Two electrons on a 4-sphere, between two solvable couplings

Two electrons on the surface of a 4-sphere in ℝ⁵ have H = −½(∇₁² + ∇₂²) + V, with V = 3/r along the chord r, for unit radius. For a radius of 3 bohr the energy is E/9 hartree. E is the lowest level of symmetry ³D°, whose states are functions of r times (x₁y₂ − x₂y₁)(z₁ + z₂) + (x₁z₂ − x₂z₁)(y₁ + y₂).

Bounds are rounded outwards (lower ones down, upper ones up), and λ's fraction of the way between the solvable couplings is rounded down. Relative errors come from the printed numbers.

Write the state as f(r) times the free state with orbital momenta 1 and 2. On f, H = 7 + K + V, and means ⟨…⟩ have the weight r⁵(4 − r²)³ on [0, 2]. Here Krᵏ = ¼k(k + 12) rᵏ − k(k + 4) rᵏ⁻². With V = λ/r and ε = E − 7, f = Σcₖrᵏ needs k(k + 4)cₖ = λcₖ₋₁ + [¼(k − 2)(k + 10) − ε]cₖ₋₂, with c₀ = 1.

At λ = 0, f = 1 has ε = 0.

To end at degree 1 the series needs ε = 13/4, and then c₁ = (1/5)λ and c₂ = −13/48 + (1/60)λ². The largest zero of c₂, λ² = 65/4, λ ≈ 4.03113, gives the nodeless ground state f ≈ 1 + 0.8062r.

ε(λ) is concave, being a minimum of linear functions, and λ = 3 lies at least 0.74420 of the way from 0 to 4.03113, so ε ≥ 0.74420 × 13/4 ≥ 2.418. The two exact states, used as trial states, give the tangents 3 × 0.83117 ≤ 2.4936 and 13/4 − 1.03113 × 0.78416 ≤ 2.4415, whose slopes are their means of 1/r.

At λ = 3 itself, take ε = 1.8, the best from a scan, and stop at degree 1, working with exact coefficients and rounding only for display:
f ≈ 1 + 0.6r
(K + V − 1.8)f ≈ 0.8700r.
Both are positive, so Barta gives ε ≥ 1.8.

⟨Krᵏ⟩ = 0 and ⟨r⟩ = 1280/1001 give ⟨r²⟩ = 12/7. So Barta's unrounded f has ⟨f²⟩ ≈ 3.1516, mean 1.8 + 0.636927 and variance 0.006032. The second level is 7 at λ = 0, and it rises with λ, so Temple subtracts 0.006032/(7 − 2.436927).

Against the estimate ε ≈ 2.43612236 from 14 powers:
method | ε | relative error
chord | ≥ 2.418 | 0.74%
series of degree 1 | ≥ 1.8 | 26%
Temple | ≥ 2.43560 | 0.021%
better tangent | ≤ 2.4415 | 0.22%
mean of Barta's f | ≤ 2.43693 | 0.033%
Hence 9.43560 ≤ E ≤ 9.43693.